The saturation field of the ionic Hubbard model on a chain with four-rings, pentagons and five sites per cell

Spin-½ electrons move on an infinite one-dimensional lattice with sites A, B, C, D and E in each cell. Each cell's bonds, with the far end's cell offset in brackets, are of three types:
  α: A–B, A–E, B–A(1), E–A(1)
  β: B–D, C–E
  γ: C–D
Coordination numbers are 4 for A, 3 for B and E, and 2 for C and D.

  H = −Σ_bonds t T_ij + Σ_sites [U d_i + ε n_i],

with T_ij = Σ_σ (c†_iσ c_jσ + h.c.), n_i = n_i↑ + n_i↓ and d_i = n_i↑ n_i↓. Here t = 1 and U = 3; ε = −0.5 on A; ε = 0.5 on B, C, D and E. There is n = 1 electron per site. A field adds −ω times the total Sᶻ. What is the least ω = ω_c at which the state with all spins up is a ground state?

Bounds are rounded outwards (lower ones down, upper ones up), and Lanczos's values of Δ up; a tiny safety margin can shift even round values. Percentages come from the printed bounds.

A lower bound on ω_c. The polarized state cannot hop, and is an eigenstate of H with energy 0.3 per site. If one flipped spin changes H by Δ, a dilute gas of them wins for ω < −Δ. Apply 2 S⁻_A − S⁻_B − S⁻_E, summed over the cells R with phase exp(ikR) at k = 0. Lanczos's recursion from this state has the diagonal elements 0, 3, 2403/811, ≈3.0479, ≈2.9746 and squared couplings 38/3, 811/57, ≈7.3739, ≈9.9878. Numbers marked ≈ are rounded from exact fractions, which the later steps use. Two vectors give Δ = 1.5 − √(2.25 + 38/3) ≤ −2.3622, and further ones −3.2257, −3.4190 and −3.4895.
A larger basis has every configuration, up to translation, that H reaches in a few steps from a flip within one site. With 143 of them, the lowest Δ is about −3.528 at k = 0, −3.487 at π/6, −3.365 at π/3, −3.168 at π/2, −2.901 at 2π/3, −2.579 at 5π/6 and −2.396 at π. At k = 0 the proved bounds are:
steps | configurations | ω_c is at least
1 | 19 | 2.4444
2 | 43 | 3.2715
3 | 67 | 3.4370
4 | 93 | 3.4968
6 | 143 | 3.5277
9 | 217 | 3.5338
12 | 293 | 3.5343
The flip can also fall apart. A hole at k = 0 changes H by at most −3.0413, and a distant down electron at k = 0 by at most −0.0413, so ω_c ≥ 3.0826, which is no better.

An upper bound. Spread the terms of one cell of H − ωSᶻ − μ Σ n_i over equivalent places in a cluster operator h, or in several (I, II, …). The whole is then a positive sum of symmetric copies of these, so if all spins up is lowest in each, it is an exact ground state. The table has the least ω for which this was proved, with each type of term's total shared equally and with the shares optimized. In equal sharing, each of several clusters counts once for every symmetric copy that it has per cell. The equivalent sites are B ~ E and C ~ D. Sites are named by position, so B1 is site B of cell 1.
row | sites | bonds | equal weights | optimized | excess over 3.5343 | seconds
(a) | C0 D0; B0 D0; A0 B0 | 1γ; 1β; 1α | 5.616 | 4.731 | 34% | 0.2
(b) | B0 C0 D0; A0 B0 E0 | 1β 1γ; 2α | 5.236 | 4.472 | 27% | 0.2
(c) | B0 C0 D0; A0 B0 D0 | 1β 1γ; 1α 1β | 5.873 | 4.659 | 32% | 0.2
(d) | A0 B0 C0 D0 | 1α 1β 1γ | 4.812 | 4.638 | 31% | 0.1
(e) | A0 B0 C0 D0 E0 | 2α 2β 1γ | 4.320 | 4.320 | 22% | 0.1
(f) | A0 B0 C0 D0 A1 | 2α 1β 1γ | 4.410 | 4.201 | 19% | 0.2
(g) | A0 B0 C0 D0 E0 A1 | 4α 2β 1γ | 3.989 | 3.989 | 13% | 0.5
(h) | A0 B0 C0 D0 E0 A1 B1 | 5α 2β 1γ | 4.305 | 3.901 | 10% | 2

Row (a), with sites numbered from 1 as listed, has bonds γ 12 in I, β 12 in II and α 12 in III. At ω = 4.74 and μ = 2.324, take
  h on I = −T_12 − 4.01(Sᶻ_1 + Sᶻ_2)/2.
  h on II = −2 T_12 − 0.222 d_1 + 6 d_2 + 0.19 n_1 − 3.648 n_2 − 1.643 Sᶻ_1 − 5.47 Sᶻ_2.
  h on III = −4 T_12 + 3 d_1 + 6.222 d_2 − 2.824 n_1 − 3.838 n_2 − 4.74 Sᶻ_1 − 7.837 Sᶻ_2.
All spins up has −2.005, −7.0145 and −12.9505. With Sᶻ lower by ½, 1, 3/2, … the lowest levels exceed that by about 0.003, 0.005, 2.01, 4.01 on I; 0.003, 0.007, 4.48, 7.11 on II; 0.005, 0.01, 6.70, 12.58 on III. So ω_c ≤ 4.74. The table's 4.731 has a separate certificate, not shown, with less rounded coefficients.

Row (b) has bonds β 13, γ 23 in I and α 12 13 in II. At ω = 4.48 and μ = 2.127, take
  h on I = −2 T_13 − T_23 − 0.216 d_1 + 0.79 d_2 + 5.21 d_3 + 0.142 n_1 − 0.396 n_2 − 2.858 n_3 − 1.689 Sᶻ_1 − 1.404 Sᶻ_2 − 7.556 Sᶻ_3.
  h on II = −4(T_12 + T_13)/2 + 3 d_1 + 6.216(d_2 + d_3)/2 − 2.627 n_1 − 3.396(n_2 + n_3)/2 − 4.48 Sᶻ_1 − 7.271(Sᶻ_2 + Sᶻ_3)/2.
All spins up has −8.4365 and −11.8985. The levels exceed that by about 0.003, 0.007, 0.86, 1.41, 7.27, 10.65 on I; 0.08, 0.007, 2.31, 3.54, 7.69, 11.75 on II. So ω_c ≤ 4.48. The table's 4.472 has a separate certificate.

Row (f) has bonds α 12 25, β 24, γ 34. At ω = 4.21 and μ = 2.039, take
  h = −4(T_12 + T_25)/2 − 2 T_24 − T_34 + 3(d_1 + d_5)/2 + 6 d_2 + 0.286 d_3 + 5.714 d_4 − 2.539(n_1 + n_5)/2 − 3.078 n_2 − 0.404 n_3 − 2.674 n_4 − 4.21(Sᶻ_1 + Sᶻ_5)/2 − 8.42 Sᶻ_2 − 1.206 Sᶻ_3 − 7.214 Sᶻ_4.
All spins up has −19.22. The levels exceed that by about 0.004, 0.008, 0.32, 0.90, 1.72, 2.69, 7.22, 9.32, 16.52, 21.05. So ω_c ≤ 4.21. The table's 4.201 has a separate certificate.

Row (g) has bonds α 12 15 26 56, β 24 35, γ 34. At ω = 3.99 and μ = 1.953, take
  h = −4(T_12 + T_15 + T_26 + T_56)/4 − 2(T_24 + T_35)/2 − T_34 + 3(d_1 + d_6)/2 + 6(d_2 + d_5)/2 + 6(d_3 + d_4)/2 − 2.453(n_1 + n_6)/2 − 2.906(n_2 + n_5)/2 − 2.906(n_3 + n_4)/2 − 3.99(Sᶻ_1 + Sᶻ_6)/2 − 7.98(Sᶻ_2 + Sᶻ_5)/2 − 7.98(Sᶻ_3 + Sᶻ_4)/2.
All spins up has −18.24. The levels exceed that by about 0.0004, 0.001, 0.86, 1.81, 3.39, 4.28, 6.30, 8.33, 11.14, 13.72, 17.02, 19.95. So ω_c ≤ 3.99. The table's 3.989 has a separate certificate.

Row (h) is best, and equal weights reach only 3.989. Result: 3.5343 ≤ ω_c ≤ 3.901. So no larger complex can lie more than 0.3667 per flip below the best of the trial states. The upper bound comes from row (h), by a separate certificate that is not shown.